Casimir bounds for Fe₄Mn₃ as a strip of 5 edge-sharing triangles

Sites 1, 3, 5, 7 are Fe³⁺ (s = 5/2); sites 2, 4, 6 are Mn³⁺ (s = 2). H = Σ J Sᵢ·Sⱼ over 11 bonds (model values, cm⁻¹):
J = 20 on 1–2, 2–3, 2–4, 3–4, 4–5, 4–6, 5–6, 6–7
J = 10 on 1–3, 3–5, 5–7
Bound E₀, the lowest of its 162,000 energies, by splitting H into solvable pieces.

Bounds are rounded outwards (lower ones down, upper ones up). Gaps, the slack and its shares come from the printed numbers.

If H is a sum of pieces, E₀ is at least the sum of their lowest eigenvalues. S(A) sums the spins on the sites A, so S(A)² = Σ s(s+1) + 2Σ Sᵢ·Sⱼ. Two such spins of sizes a and b, coupled to c (written a ⊗ b → c), have S(A)·S(B) = [c(c+1) − a(a+1) − b(b+1)]/2. Images are under (1 7)(2 6)(3 5).

Minimizing each bond, E₀ ≥ −6×20×2×(5/2 + 1) − 3×10×(5/2)×(5/2 + 1) − 2×20×2×(2 + 1) = −1342.5. That would need S₃·S(1,2,4,5) = −2×8.75 − 2×7 = −31.5, below its minimum −25.

A star is a site with some of its neighbours. A linear program shares the couplings among stars:
  5 S₃·S(1,2,4,5) ≥ −5×(5/2)×(9 + 1) = −125; likewise S₅·S(3,4,6,7)
  15 S₂·S(1,3,4) ≥ −15×2×(7 + 1) = −240; likewise S₆·S(4,5,7)
  5 S₄·S(2,3,5) ≥ −5×2×(7 + 1) = −80; likewise S₄·S(3,5,6)
  5 S₁·S(2,3) ≥ −5×(5/2)×(9/2 + 1) = −68.75; likewise S₇·S(5,6)
  5 S₄·S(3,5) ≥ −5×2×(5 + 1) = −60
Pairs in several pieces get their full J: 15 + 5 = 20 on 1–2, 2–3, 2–4; 2×5 = 10 on 1–3, 3–5; 4×5 = 20 on 3–4 (and pairs equivalent by symmetry). So E₀ ≥ −2×125 − 2×240 − 2×80 − 2×68.75 − 60 = −1087.5. No weights do better: ⟨Sᵢ·Sⱼ⟩ = −7 on 1–2, 6–7; −6.75 on 1–3, 5–7; −5 on 2–3, 5–6; −4 on 2–4, 4–6; −6 on 3–4, 4–5; −7.25 on 3–5 obeys all such inequalities at this energy. But it makes S(3,4,5)² = 23.5 + 2×(−2×6 − 7.25) = −15, below its minimum 0.

Adding triangles:
  5 S(1,2,3)² ≥ 0; likewise S(5,6,7)²
  10 S₂·S(1,4) ≥ −10×2×(9/2 + 1) = −110; likewise S₆·S(4,7)
  5 S(2,3,4)² ≥ 5×(1/2)×(3/2) = 3.75; likewise S(4,5,6)²
  5 S(3,4,5)² ≥ 0
Pairs in several pieces get their full J: 2×10 = 20 on 1–2, 2–3, 2–4, 3–4 (and pairs equivalent by symmetry). Subtract the squares' s(s+1) terms, 40×8.75 + 35×6 = 560. So E₀ ≥ −2×110 + 2×3.75 − 560 = −772.5. Bicliques such as S(1,4)·S(2,3) gain nothing.

S(A)², S(B)² and S(A)·S(B) commute, so mixed pieces are solvable too, bonded or not:
  4 S₃·S(1,2,4,5) + (5/4) S(1,2,4,5)² is least at 5/2 ⊗ 4 → 3/2: 4×(−25/2) + (5/4)×20 = −25 [2 images]
  (131/20) S₄·S(2,3,5,6) + S(2,3,5,6)² is least at 2 ⊗ 6 → 4: (131/20)×(−14) + 42 = −497/10
  −(5/2) S(1,2)·S(4,5) + (81/40) S(1,2)² + (19/40) S(4,5)² is least at 1/2 ⊗ 1/2 → 1: −(5/2)×(1/4) + (81/40)×(3/4) + (19/40)×(3/4) = 5/4 [2 images]
  (269/20) S₂·S(1,3,4) + 3 S(1,3,4)² is least at 2 ⊗ 4 → 2: (269/20)×(−10) + 3×20 = −149/2 [2 images]
  −S₂·S(5,6) + (11/40) S(5,6)² is least at 2 ⊗ 7/2 → 11/2: −7 + (11/40)×(63/4) = −427/160 [2 images]
  −6 S₄·S(1,7) ≥ −6×2×5 = −60
  −S₂·S₅ ≥ −2×(5/2) = −5; likewise S₃·S₆
Pairs in several pieces get their full J: 269/20 + 81/20 + 5/2 = 20 on 1–2; 6 + 4 = 10 on 1–3; 6 + 5/2 − 5/2 − 6 = 0 on 1–4; 5/2 − 5/2 = 0 on 1–5; 269/20 + 4 + 2 + 11/20 = 20 on 2–3; 269/20 + 131/20 + 5/2 − 5/2 = 20 on 2–4; 5/2 + 2 − 2×1 − 5/2 = 0 on 2–5; 2 − 2×1 = 0 on 2–6; 131/20 + 6 + 4 + 5/2 + 19/20 = 20 on 3–4; 2×4 + 2 = 10 on 3–5 (and pairs equivalent by symmetry). Subtract the squares' s(s+1) terms, (491/20)×(35/4) + (371/20)×6 = 26089/80. So E₀ ≥ −2×25 − 497/10 + 2×5/4 − 2×149/2 − 2×427/160 − 60 − 2×5 − 26089/80 = −12953/20.

Any state's mean energy bounds E₀ from above. A collinear state with 2, 3, 6 down frustrates 2–3, 4–5, 5–7 and gives −4×100 − 2×80 − 2×62.5 + 62.5 + 2×100 = −422.5. In a coupled state Sᵢ acts as gᵢS(A) (projection theorem), with g = 1 at first. Joining A to B adds the energy K times the product S(A)·S(B), where K = Σ J gᵢgⱼ over the bonds between them:
  Align S(2,5) to 9/2: g = 4/9 for s = 2 and 5/9 for s = 5/2.
  Align S(4,7) to 9/2: g = 4/9 for s = 2 and 5/9 for s = 5/2.
  S(4,7) with S₆, 9/2 ⊗ 2 → 5/2: product (8.75 − 24.75 − 6)/2 = −11, K = 20×(4/9) + 20×(5/9) = 20, energy −220; g scales by (24.75 − 11)/8.75 = 11/7 and −4/7.
  S(2,5) with S₃, 9/2 ⊗ 5/2 → 4: product (20 − 24.75 − 8.75)/2 = −6.75, K = 20×(4/9) + 10×(5/9) = 130/9, energy −97.5; g scales by (24.75 − 6.75)/20 = 9/10 and 1/10.
  S₁ with S(4,6,7), 5/2 ⊗ 5/2 → 5: product (30 − 8.75 − 8.75)/2 = 6.25, K = 0, energy 0; g scales by 1/2 and 1/2.
  S(1,4,6,7) with S(2,3,5), 5 ⊗ 4 → 1: product (2 − 30 − 20)/2 = −24, K = 20×(2/5)×(1/2) + 10×(1/10)×(1/2) + 20×(22/63)×(2/5) + 20×(1/10)×(22/63) + 20×(22/63)×(1/2) + 20×(−2/7)×(1/2) + 10×(55/126)×(1/2) = 227/21, energy −1816/7.
So E₀ ≤ −220 − 97.5 − 1816/7 = −8077/14, with S = 1.

method | certified E₀ | relative gap to −616.49
11 bonds | ≥ −1342.50 | 118%
+ 43 stars | ≥ −1087.50 | 76%
+ 5 triangles | ≥ −772.50 | 25%
+ 4 bicliques | ≥ −772.50 | 25%
12 pieces as above | ≥ −647.65 | 5.1%
best mixed pieces found (0.2 s) | ≥ −647.40 | 5.0%
SDP, ⟨O†O⟩ ≥ 0 for O linear in the spins (12 moments, <0.1 s) | ≥ −737.39 | 20%
SDP, O quadratic (135 moments, <0.1 s) | ≥ −622.96 | 1.0%
collinear | ≤ −422.50 | 31%
coupled | ≤ −576.92 | 6.4%
matrix-product state (70 multiplets kept, S = 1, 0.9 s) | ≤ −616.49 | 0

Uncertified ⟨Sᵢ·Sⱼ⟩, averaged over images, in the matrix-product state (coupled state in brackets): −5.46 (−5.46) on 1–2, −3.86 (−3.22) on 1–3, −0.31 (0.21) on 2–3, −3.72 (−4.12) on 2–4, −3.03 (−2.51) on 3–4, −3.83 (−3.75) on 3–5. The last split's slack, −616.49 + 647.65 = 31.16, divides among its pieces by how far their means in that state (from unrounded correlations) exceed their minima:
piece | mean | minimum | share with images
−2.5 S(1,2)·S(4,5) + 2.025 S(1,2)² + 0.475 S(4,5)² | 6.65 | 1.25 | 35%
13.45 S₂·S(1,3,4) + 3 S(1,3,4)² | −70.17 | −74.5 | 28%
4 S₃·S(1,2,4,5) + 1.25 S(1,2,4,5)² | −23.26 | −25 | 11%
−6 S₄·S(1,7) | −56.7 | −60 | 11%
−S₂·S₅ | −4.0 | −5 | 6%
−S₂·S(5,6) + 0.275 S(5,6)² | −1.69 | −427/160 | 6%
6.55 S₄·S(2,3,5,6) + S(2,3,5,6)² | −48.80 | −49.7 | 3%